Comparing nine minima of two electrons on four charges 3/4

Two electrons move in the continuum around fixed charges 3/4, 3/4, 3/4 and 3/4. In atomic units Ĥ has their kinetic energy and all Coulomb energies, including C/R among the centres. E(R) is the lowest level of the symmetry named:
(a) X(2), X(3) and X(4) form an equilateral triangle, at a distance R from X(1) at its centre: ¹E′ of D3h
(b) X(2), X(3) and X(4) form an equilateral triangle, at a distance R from X(1) at its centre: ¹A₂″ of D3h
(c) X(2), X(3) and X(4) form an equilateral triangle, at a distance R from X(1) at its centre: ³A₁′ of D3h
(d) X(2), X(3) and X(4) form an equilateral triangle, at a distance R from X(1) at its centre: ³E′ of D3h
(e) X(2), X(3) and X(4) form an equilateral triangle, at a distance R from X(1) at its centre: ³A₂″ of D3h
(f) X(1), X(2), X(3) and X(4) go round a square of side R: ¹Eu of D4h
(g) X(1), X(2), X(3) and X(4) go round a square of side R: ¹A₂u of D4h
(h) X(1), X(2), X(3) and X(4) go round a square of side R: ³A₁g of D4h
(i) X(1), X(2), X(3) and X(4) go round a square of side R: ³Eu of D4h
How do their minima over R compare?

Bounds are rounded outwards (lower ones down, upper ones up). Differences between minima and their percentages come from the printed bounds.

At sizes chosen from an uncertified scan of each curve, correlated Gaussians give upper bounds. Lower bounds come from Bazley's projection of the repulsion, or from Temple's inequality weighted by the inverse kinetic energy, with Bazley's bound on the next level of the same symmetry. Near each minimum:

curve | C | enclosures of E at sizes R
(a) | 3·(9/16)/1 + 3·(9/16)/1.732 ≈ 2.662 | [−0.6232276, −0.6232127] at 3.76, [−0.6232466, −0.6232342] at 3.8, [−0.6232268, −0.6232137] at 3.85
(b) | 3·(9/16)/1 + 3·(9/16)/1.732 ≈ 2.662 | [−0.4420843, −0.4419848] at 3.25, [−0.442319, −0.442186] at 3.35, [−0.442172, −0.441944] at 3.5
(c) | 3·(9/16)/1 + 3·(9/16)/1.732 ≈ 2.662 | [−0.5938049, −0.5937917] at 5.9, [−0.5938325, −0.5938181] at 6, [−0.5938080, −0.5937955] at 6.1
(d) | 3·(9/16)/1 + 3·(9/16)/1.732 ≈ 2.662 | [−0.67960945, −0.67960452] at 2.935, [−0.67961825, −0.67961288] at 2.95, [−0.67960862, −0.67960383] at 2.97
(e) | 3·(9/16)/1 + 3·(9/16)/1.732 ≈ 2.662 | [−0.4732682, −0.4732095] at 3.04, [−0.4733167, −0.4732763] at 3.1, [−0.4732504, −0.4731923] at 3.16
(f) | 4·(9/16)/1 + 2·(9/16)/1.414 ≈ 3.05 | [−0.57501064, −0.57500381] at 4.47, [−0.57502337, −0.57501654] at 4.55, [−0.57501150, −0.57500378] at 4.61
(g) | 4·(9/16)/1 + 2·(9/16)/1.414 ≈ 3.05 | [−0.4250687, −0.4250437] at 3.66, [−0.4251352, −0.4251014] at 3.73, [−0.4250698, −0.4250372] at 3.81
(h) | 4·(9/16)/1 + 2·(9/16)/1.414 ≈ 3.05 | [−0.407073, −0.406857] at 8.5, [−0.407268, −0.407046] at 8.7, [−0.407376, −0.407230] at 9.3, [−0.407108, −0.406976] at 9.8
(i) | 4·(9/16)/1 + 2·(9/16)/1.414 ≈ 3.05 | [−0.68789361, −0.68789160] at 3.25, [−0.68789694, −0.68789494] at 3.27, [−0.68789342, −0.68789140] at 3.277

Scaling lengths by R turns R²Ĥ into a kinetic energy plus R times a fixed potential, so R²E is concave and lies above its chords. The chords through those sizes bound the minimum, and chords through further ones, which are not listed, show that E is higher in the rest of the range given. Where that range is open at one end or both, bounds without the electrons' repulsion cover what remains. A minimum over less than all R may be only local.

curve | sizes solved | range | R at the minimum | minimum | above (i)
(a) | 14 | R ≤ 11 | 3.76 to 3.85 | [−0.623265, −0.6232342] | [0.06462994, 0.0646677] (±0.029%)
(b) | 12 | R ≤ 12 | 3.25 to 3.5 | [−0.44247, −0.442186] | [0.24542494, 0.2457159] (±0.059%)
(c) | 16 | R ≤ 13.5 | 5.9 to 6.1 | [−0.593862, −0.5938181] | [0.09403294, 0.0940838] (±0.027%)
(d) | 12 | R ≤ 9 | 2.935 to 2.97 | [−0.6796220, −0.67961288] | [0.00827294, 0.00828902] (±0.097%)
(e) | 10 | R ≤ 13 | 3.04 to 3.16 | [−0.473342, −0.4732763] | [0.21455294, 0.2146256] (±0.017%)
(f) | 22 | R ≤ 19 | 4.47 to 4.61 | [−0.5750626, −0.57501654] | [0.11283234, 0.11288536] (±0.023%)
(g) | 11 | R ≤ 18 | 3.66 to 3.81 | [−0.425156, −0.4251014] | [0.26273894, 0.2628005] (±0.012%)
(h) | 16 | R ≤ 18 | 8.5 to 9.8 | [−0.40778, −0.407230] | [0.28011494, 0.2806719] (±0.099%)
(i) | 13 | R ≤ 15 | 3.25 to 3.277 | [−0.6879019, −0.68789494] | —

The minima are ordered (i) < (d) < (a) < (c) < (f) < (e) < (b) < (g) < (h). At R = 3.27, (i) is at least 0.00827294 below each of the others anywhere in its range. Nothing is proved about other shapes.